Young-diagram inequalities for the SU(3) triangular tube

For each n ∈ ℤ, the sites aₙ, bₙ and cₙ have three states (colours), P swaps two sites, and

H = Σₙ [2 [P(aₙ, aₙ₊₁) + P(bₙ, bₙ₊₁) + P(cₙ, cₙ₊₁)] + 3 [P(aₙ, bₙ) + P(bₙ, cₙ) + P(aₙ, cₙ)]].

Bound the ground-state energy per cell, e, in exact rationals.

Bounds and percentage ranges are rounded outwards (lower ends down, upper ends up). The gap and percentages come from the printed bounds.

Averaged over n, let x = ⟨P(aₙ, aₙ₊₁) + P(bₙ, bₙ₊₁) + P(cₙ, cₙ₊₁)⟩/3 and y = ⟨P(aₙ, bₙ) + P(aₙ, cₙ) + P(bₙ, cₙ)⟩/3, so that e = 6x + 9y. A block here is two groups of sites, with one coupling inside each and one between them. The sum P(A) of all swaps in a group equals Σ(column − row) over the boxes of its Young diagram, which has at most three rows and is written by row lengths. The swaps across are P(A; B) = P(A ∪ B) − P(A) − P(B), and α⊗β → γ gives the diagrams of A, B and A ∪ B. A block's lowest level, averaged over its images under the lattice's symmetries, is a linear inequality on the means, and a linear program combines these.

Single bonds give x ≥ −1 and y ≥ −1, so e ≥ −6 − 9 = −15. Such blocks of three gain nothing in x and y alone.

Blocks of four sites:
- P(a₁, b₂; b₁, a₂) is least for [11]⊗[2] → [211], at −2 + 1 − 1 = −2, tied with [2]⊗[11] → [211] and [2]⊗[2] → [22], so x + y ≥ −1 (the last optimum had −2).
Then e = 6(x + y) + 3y ≥ −6 − 3 = −9. An optimal point is x = 0, y = −1. Such blocks of five or six gain nothing in x and y alone.

All two-group blocks of up to six among seven consecutive sites (ordered a₁, b₁, c₁, a₂, …), with 5 unknowns, stay at −9.

From above, take products of antisymmetrized blocks. A swap is −1 inside one, and between blocks its mean is the chance of equal colours. Periods of 1, 2, 3 and 4 cells were searched.
- Single sites, repeated every two cells: give colour 1 to a₁, c₂, colour 2 to b₁, a₂ and colour 3 to c₁, b₂. Then x = 0 and y = 0, so e ≤ 0.
- Pairs, repeated every two cells: antisymmetrize b₁c₁ in colours {1, 2} and b₂c₂ in colours {2, 3}; give colour 1 to a₂ and colour 3 to a₁. Then x = (2×0 + 4×1/4)/6 = 1/6 and y = (4×0 − 2×1)/6 = −1/3, so e ≤ −2.
- Up to three sites, repeated every cell: antisymmetrize a₁b₁c₁ in a singlet. Then x = 1/3 and y = −1, so e ≤ −7.

Numerically, weighted clusters of 9 sites certify e ≥ −7.888 (6 s for the best cluster tried), and a matrix-product state of bond dimension 32 certifies e ≤ −7.831 (6 s). The gap between the rational bounds −9 and −7 is 2.00, about 16% of the best upper bound's depth below the infinite-temperature energy of 5. By the numerical bounds, the rational lower bound's own error is 55 to 59% of that gap.

The matrix-product state has x = 0.072 and y = −0.918 (uncertified). Its excess over −9 is the sum of each inequality's slack times its multiplier:

inequality | slack | multiplier | product
x + y ≥ −1 | 0.154 | 6 | 0.924
y ≥ −1 | 0.082 | 3 | 0.246

These products, from the rounded means, add up to 1.170.

With coupling J on the y bonds, e = 6x + 3Jy. The inequalities above give:

J | optimal x, y | e ≥
0 to 2 | −1, 0 | −6
2 to 8 | 0, −1 | −3J